Cutting a 13-site piece of the square lattice into fragments: lower bounds in the attractive Hubbard model

The sites, with one orbital each, lie on a square grid:

 1   2   3
 4   5   6   7
 8   9  10  11
    12  13

The 18 nearest-neighbour bonds are 1–2–3, 4–5–6–7, 8–9–10–11, 12–13, 1–4, 2–5, 3–6, 4–8, 5–9, 6–10, 7–11, 9–12 and 10–13. The Hamiltonian is H = −t Σ hᵢⱼ + U Σ nᵢ↑nᵢ↓, where hᵢⱼ = Σσ (c†ᵢσ cⱼσ + h.c.) hops along a bond. Here t = 1 and U = −6, so energies are in units of t.

We bound E₀, the lowest energy of this finite lattice model with 11 electrons, using interacting pieces of at most six sites.

Bounds are rounded outwards (lower ones down, upper ones up). Gaps and percentages come from the printed numbers.

From above, the best determinant found gives −36.348 and a matrix-product state of bond dimension 200 gives E₀ ≤ −37.840, with a hopping energy of −12.1. For a lower bound, put xᵢ = nᵢ − 1 and qᵢ = xᵢ²/2. Since Σxᵢ = −2, the on-site terms equal −6Σqᵢ + 6, and any multiple μ(Σxᵢ + 2) can be subtracted. If H is cut into pieces, E₀ is at least the sum of their lowest eigenvalues, each taken over all electron numbers N and spins S (Anderson's bound).

Start with the squares. Each term is shared equally among those of the six pieces that contain it. Here μ = 0, which leaves a constant of 6. Like pieces share a row.

piece | how many | N, S | energy ≥
−(h₁₂ + h₁₄) − (1/2)(h₂₅ + h₄₅) − 6q₁ − 3(q₂ + q₄) − (3/2)q₅ | 1 | 4, 0 | −8.252
−(h₂₃ + h₃₆) − (1/2)(h₂₅ + h₅₆) − 3q₂ − 6q₃ − (3/2)q₅ − 2q₆ | 2 | 4, 0 | −7.824
−(1/2)(h₅₆ + h₅₉ + h₆,₁₀ + h₉,₁₀) − (3/2)q₅ − 2(q₆ + q₉ + q₁₀) | 1 | 4, 0 | −4.840
−(h₆₇ + h₇,₁₁ + h₁₀,₁₁) − (1/2)h₆,₁₀ − 2(q₆ + q₁₀) − 6(q₇ + q₁₁) | 2 | 4, 0 | −9.835

So E₀ ≥ 6 − 8.252 − 2×7.824 − 4.840 − 2×9.835 = −42.410. The pieces' ground states disagree: ⟨h₆,₁₀⟩ is 0.24 in {6, 7, 10, 11} but 0.79 in {5, 6, 9, 10} (the symmetry-averaged trial state has 0.51), and ⟨q₅⟩ is 0.417 in {5, 6, 9, 10} but 0.451 in {1, 2, 4, 5} (the trial state has 0.397). Moving a little of a term to the piece where it contributes the higher energy raises the sum.

The next table tunes the shares, then adds a free-electron piece that spans the whole graph (its minimum is −Σ|one-electron levels|), and then lets overlapping pieces trade terms Sᵢ·Sⱼ, xᵢxⱼ and longer hops that cancel in the sum. Each entry has its own tuned μ.

pieces | how many | sites in each | equal | tuned | free piece | trades | gap/hopping energy | seconds
bonds | 18 | 2 | −52.93 | −51.91 | −46.69 | −46.69 | 73% | 0.6
stars (a site and its neighbours) | 13 | 3–5 | −44.57 | −41.92 | −41.92 | −41.82 | 33% | 2.3
connected triples | 37 | 3 | −47.19 | −45.20 | −44.21 | −43.87 | 50% | 4.1
squares | 6 | 4 | −42.07 | −41.82 | −41.82 | −41.80 | 33% | 0.7
connected sets of four | 76 | 4 | −46.65 | −41.78 | −41.78 | −41.43 | 30% | 36
fused squares (joined in pairs where they share a bond) | 6 | 6 | −41.78 | −40.65 | −40.65 | −40.61 | 23% | 11

For the fused squares, the three steps remove 29%, 0% and 1% of the equal shares' gap.

Here is a whole certificate on the fused squares, with the shares from the column “tuned” rounded. Here μ = −0.2, which leaves a constant of 6.4. Copies are images under the symmetry (2↔4, 3↔8, 6↔9, 7↔12, 11↔13). A piece's slack is its mean in the symmetry-averaged trial state less its bound.

piece | copies | N, S | energy ≥ | slack
−0.7(h₁₂ + h₂₅ + h₃₆) − 0.3h₁₄ − 0.9h₂₃ − 0.2h₄₅ − 0.4h₅₆ − 3q₁ − 5.9q₂ − 4.7q₃ + 0.1q₄ − 2.2q₅ − 1.5q₆ + 0.1(x₁ + x₅ + x₆) + 0.2(x₂ + x₃) | 2 | 4, 0 | −10.332 | 0.573
−0.1(h₂₃ + h₂₅ + h₅₉ + h₆,₁₀) − 0.3h₃₆ − 0.2h₅₆ − 0.2q₂ − 1.3q₃ − 0.7q₅ − 1.4q₆ | 2 | 6, 0 | −2.244 | 0.234
−0.3h₅₆ − (h₆₇ + h₇,₁₁ + h₁₀,₁₁) − 0.7h₆,₁₀ − 0.2h₉,₁₀ − 0.1q₅ − 3.1q₆ − 6(q₇ + q₁₁) − 3q₁₀ + 0.1(x₆ + x₁₀) + 0.2(x₇ + x₁₁) | 2 | 6, 0 | −11.047 | 0.696

So E₀ ≥ 6.4 − 2×10.332 − 2×2.244 − 2×11.047 = −40.846. The slacks of all copies add up to 3.006, which is this certificate's gap, and 46% of that lies in the piece on {5, 6, 7, 9, 10, 11} and its image. The best entry in the table of all the cuts gives −40.61 ≤ E₀ ≤ −37.840.